Gap of a frustration-free condensate with 3 modes

N bosons with annihilators a, b, c have the Hamiltonian H/N, where H = B₁†B₁ + B₂†B₂ + B₃†B₃ and
B₁ = 4a² − b²
B₂ = 4a² − bc
B₃ = 2ac − b²
Bound the least nonzero level Δ as N → ∞.

All bounds are rounded outwards (lower ones down, upper ones up). The percentage width comes from the printed bounds.

H is a sum of positive terms hᵢⱼ, one for each pair of particles. On monomials in the creation operators it acts by differentiation, and is an integer matrix. Two particles: H = [[64,0,−8,−4], [0,4,−4,0], [−8,−2,4,0], [−8,0,0,1]] on a²,ac,b²,bc; and H = 0 on any other pair. So a pair term has norm at most 65.539.

Upper bounds. A condensate φ on which every B vanishes has zero energy. Move one boson to an eigenvector of the weighted sum of ∇B∇Bᵀ/|φ|². That state is an eigenstate of H/N up to an error of order 1/√N, so each nonzero eigenvalue x is at least Δ. For example, by amplitudes a:b:c,
0:0:1 has [[4,0,0], [0,1,0], [0,0,0]], x(x − 1)(x − 4) = 0, so Δ ≤ 1.
1:2:2 has [[144,−64,−8], [−64,36,−4], [−8,−4,8]]/9, x(9x² − 188x + 272) = 0, so Δ ≤ (94 − 2√1597)/9 ≤ 1.564.

Lower bounds. H² sums products of pair terms that coincide (≥ 0), share one particle (T) or are disjoint (R ≥ 0). If T + tR ≥ κH for n particles and some fixed t, averaging over the n-subsets of N particles gives T + tR(n − 3)/(N − 3) ≥ κH(N − 2)/(n − 2). For large N the left side is at most H², so Δ ≥ κ/(n − 2). For n = 3, κ is the least generalized eigenvalue away from the zero mode. On the class of connected states on which H acts:
a³,a²b,a²c,ab²,abc,ac²,b³,b²c,bc²: H = [[192,0,0,−8,−4,0,0,0,0], [0,64,0,0,0,0,−24,−8,0], [0,0,72,−4,0,0,0,−8,−8], [−24,0,−4,4,0,0,0,0,0], [−24,0,0,0,5,0,−12,0,0], [0,0,0,0,0,8,0,−4,0], [0,−8,0,0,−2,0,12,0,0], [0,−8,−8,0,0,−4,0,6,0], [0,0,−8,0,0,0,0,0,2]], T = [[24576,0,0,−1024,−528,0,48,0,0], [0,160,64,0,32,32,−192,−40,0], [0,64,1088,−272,0,0,0,−80,−72], [−3072,0,−272,136,64,0,0,32,32], [−3168,64,0,128,88,0,−108,0,0], [0,32,0,0,0,32,0,−24,0], [48,−64,0,0,−18,0,96,0,0], [0,−40,−80,32,0,−24,0,26,0], [0,0,−72,32,0,0,0,0,2]], κ = −15.68
That proves nothing.

Lower bounds on Δ as n grows. Knabe's version uses only the n-particle gap ε and the pair term's norm, and the other columns are κ/(n − 2):
n | largest matrix | gap ε of H ≥ | Knabe (ε − 65.539)/(n − 2) | t = 0 | t = 1 | t = 100 | seconds
3 | 9 | 1.205 | none | fails (≈ −16) | fails (≈ −16) | fails (≈ −16) | 0.01
4 | 14 | 1.89 | none | fails (≈ −8.0) | fails (≈ −7.3) | fails (≈ −2.2) | 0.01
5 | 20 | 2.523 | none | fails (≈ −6.0) | fails (≈ −5.1) | fails (≈ −0.67) | 0.01
7 | 35 | 3.89 | none | fails (≈ −4.3) | fails (≈ −3.2) | 0.308 | 0.02
10 | 65 | 6.304 | none | fails (≈ −3.1) | fails (≈ −1.9) | 0.819 | 0.03
15 | 135 | 10.9 | none | fails (≈ −2.1) | fails (≈ −0.86) | 0.943 | 0.07
25 | 350 | 20.51 | none | fails (≈ −1.2) | fails (≈ −0.13) | 0.970 | 0.6

So 0.970 ≤ Δ ≤ 1, a width of 3.0% of the upper bound. A worst state (uncertified) at n = 25, t = 100 has mean composition ≈0:4:96%, against 0:0:100% for the best condensate above.